The mixture A₅B₄ in a two-dimensional trap, with Coulomb forces

Five bosons A of mass 2 and four bosons B of mass 1 move in ℝ², each with p²/2m + ½mx² (ħ = ω = 1). A pair at distance r has V = 0.1/r for AA, V = 0.2/r for AB and V = 0.4/r for BB. E is the ground-state energy.

Bounds, including those on the pairs' levels, are rounded outwards (lower ones down, upper ones up). The gap and its percentage come from the printed numbers.

The total mass is 10 + 4 = 14. Post's identity makes H − 1 a sum of pair terms ½wp² + ½kr² + V, with k = mm′/14 and w = (m + m′)²/(14mm′). Bazley's projection certifies their levels.
pair | number | k | w | √(wk) | first order | level ≥
AA | 10 | 2/7 | 2/7 | 0.2857 | 0.2857 + 0.1772 | 0.4419
AB | 20 | 1/7 | 9/28 | 0.2143 | 0.2143 + 0.2894 | 0.4417
BB | 6 | 1/14 | 2/7 | 0.1429 | 0.1429 + 0.5013 | 0.4578
So E ≥ 1 + 10 × 0.4419 + 20 × 0.4417 + 6 × 0.4578 = 16.9998.

The internal kinetic energy of A₅ and B₄ can be reshared, since any normalized mix of pᵢ − P/N, pⱼ − P′/N′ and two species' relative momentum is conjugate to r, with P and P′ their total momenta. A share s from N bosons of total mass M gives like pairs w = 4s/M, and n unlike pairs √w = Σ√(s(N − 1)²/Mn) + √((M + M′)²/14MM′n). A gives 0.74 (was 5/7) to AA and 0.26 (was 2/7) to AB; B gives 0.7 (was 5/7) to AB and 0.3 (was 2/7) to BB (0.52 s to optimize).
pair | w, rounded down | √(wk) | first order | level ≥
AA | 0.74 × 2/5 ≥ 0.29600 | 0.2908 | 0.2908 + 0.1757 | 0.4461
AB | [√(0.26 × 2/25) + √(0.7 × 9/80) + √(7/400)]² ≥ 0.31039 | 0.2106 | 0.2106 + 0.2920 | 0.4388
BB | 0.3 × 1 ≥ 0.30000 | 0.1464 | 0.1464 + 0.4952 | 0.4606
Now E ≥ 1 + 10 × 0.4461 + 20 × 0.4388 + 6 × 0.4606 = 17.0006.

From above take exp(−½Σar²), with a = 0.22 for AA, 0.092 for AB and 0.0073 for BB. A pair has ⟨r²⟩ = R and ⟨1/r⟩ = √(π/R), where R is its resistance in a network of conductances a. Modes within A have stiffness 5 × 0.22 + 4 × 0.092 = 1.468 and within B have stiffness 5 × 0.092 + 4 × 0.0073 = 0.4892. Energies are rounded up.
pair | R | (1/2)a(1/m + 1/m′) | (1/2)kR | ⟨V⟩ | all such pairs
AA | 2/1.468 ≈ 1.3624 | 0.1100 | 0.1947 | 0.1519 | 4.5660
AB | (4/5)/1.468 + (3/4)/0.4892 + 1/1.840 ≈ 2.622 | 0.0690 | 0.1873 | 0.2190 | 9.5060
BB | 2/0.4892 ≈ 4.0883 | 0.0073 | 0.1461 | 0.3507 | 3.0246
With the centre of mass, E ≤ 18.0966.

So 17.0006 ≤ E ≤ 18.0966. The gap 1.0960 is 14% of the trial state's Σ|⟨V⟩| = 8.00, and resharing gained little. Gaussians of the unrounded widths overshoot the reshared levels by totals of 0.0913 for AA, 0.5340 for AB and 0.4373 for BB, leaving 0.0334 for the trial state's extra kinetic energy and rounding.

Scaling every V gives:
V for AB | A's share to AB | Post | reshared | upper
0.04/r | 0.26 | 10.956 | 10.961 | 11.040
0.8/r | 0.31 | 31.726 | 31.727 | 37.799